A ±J spin glass on the Shastry–Sutherland lattice, repeating every 16 sites

The infinite Shastry–Sutherland lattice has sites (1,−2), (−2,−1), (2,1), (−1,2), repeated with periods (6,0) and (0,6), with metric R² = x² + y². Spins σ = ±1 have H = −Σ J σσ′, with bonds on the pairs at R² = 8 and those at 10. The couplings have periods (12,0) and (0,12). A cell's sites are a (1,−2), b (7,−2), c (−2,−1), d (4,−1), e (2,1), f (8,1), g (−1,2), h (5,2), i (1,4), j (7,4), k (−2,5), l (4,5), m (2,7), n (8,7), o (−1,8), p (5,8). Two letters name a bond, which may cross into the next cell. Unless listed, J = 1.

Sample 1: J = −1 on am, cg, dh, fg, ik, il, jl, mp, no.
Sample 2: J = −1 on bd, bp, cf, de, dp, eh, ei, fg, fj, hj, il, im, jk, jn.
Sample 3: J = −1 on am, bc, dp, gi, gk.
Sample 4: J = −1 on am, ao, bc, bd, bf, co, fj, il, jk, jl, jn, ko, no.

Bound each sample's ground-state energy per cell, E₀, over all configurations of the infinite lattice.

Per cell, E = −S + 2W, where S is the sum of the strengths |J|, and W is that sum over the broken (positive) terms. A loop with a negative product of J is frustrated: it must break a bond. If such loops are weighted so that those through each term add to at most its strength, their total weight is at most W. Those tried here repeat no letter, and loops must close in the infinite lattice.

Sample 1 has S = 40. Its shortest candidates have 3 terms (amo, deh, gik, hjl, ilm, kno, lmp), and the best weights give W ≥ 6. Breaking am, de, gi, hj, kn, lm in every cell would pay for these, but gives adhe no break. Allowing up to 4, 5, 6 terms (19, 37, 79 candidates) gives 15/2, 47/6, 8.
The certificate puts weight 1/2 on amo, deh, gik, hjl, ilm, kno, lmp, bcon, bdhf, ehli, fgkj, ikom, jlpn, acfge, acgie, adegco. So E₀ ≥ −40 + 2·8 = −24.
Setting σ = +1 only on g, i, m breaks dh, eg, ei, gk, jl, lm, mo, no, so W = 8 and E₀ = −24. The shortest loops proved 75% of W. A ground state can break terms with spare strength only at zero density, and here these are ad, am, bc, bd, bf, bn, bp, cf, dp, fh, fj, hj, jk, jn, kn, mp, np.

Sample 2 has S = 40. Its shortest candidates have 3 terms (ade, bcf, bdp, bnp, egi, hjl), and the best weights give W ≥ 5. Breaking ad, bc, bp, eg, hj in every cell would pay for these, but gives bdhf no break. Allowing up to 4 terms (16 candidates) gives 7.
The certificate puts weight 1 on ade, bnp, bcf, egi, hjl, fgkj, ikom. So E₀ ≥ −40 + 2·7 = −26.
Setting σ = −1 only on a, b, c, e, g, i, j, and reversing all spins with each step of (0,12), breaks ad, bf, bp, ei, gk, ik, jl, so W = 7 and E₀ = −26. The shortest loops proved 71% of W. Strength is spare on ac, am, ao, bd, cg, co, dh, dp, eh, fh, il, jn, kn, lm, lp, mp, no.

Sample 3 has S = 40. Its shortest candidates have 3 terms (amo, bcf, bdp, egi), and the best weights give W ≥ 4. Breaking am, bc, bd, eg in every cell would pay for these, but gives fgkj no break. Allowing up to 4 terms (10 candidates) gives 5.
The certificate puts weight 1 on amo, bcf, bdp, egi, fgkj. So E₀ ≥ −40 + 2·5 = −30.
Setting σ = +1 on the whole cell breaks am, bc, dp, gi, gk, so W = 5 and E₀ = −30. The shortest loops proved 80% of W. Strength is spare on ac, ad, ae, bn, cg, co, de, dh, eh, fh, hj, hl, ik, il, im, jl, jn, kn, ko, lm, lp, mp, no, np.

Sample 4 has S = 40. Its shortest candidates have 3 terms (bdp, fhj, hjl, ilm), and the best weights give W ≥ 3. Breaking bd, hj, il in every cell would pay for these, but gives adpm no break. Allowing up to 4 terms (10 candidates) gives 5.
The certificate puts weight 1 on bdp, fhj, bcon, ehli, ikom. So E₀ ≥ −40 + 2·5 = −30.
Setting σ = +1 only on b, j, and reversing all spins with each step of (0,12), breaks dp, hj, il, ko, no, so W = 5 and E₀ = −30. The shortest loops proved 60% of W. Strength is spare on ac, ad, ae, am, ao, bf, cf, cg, de, dh, eg, fg, gi, gk, jk, jl, jn, kn, lm, lp, mp, np.

All this took 0.3 s, with the cell's loops already listed.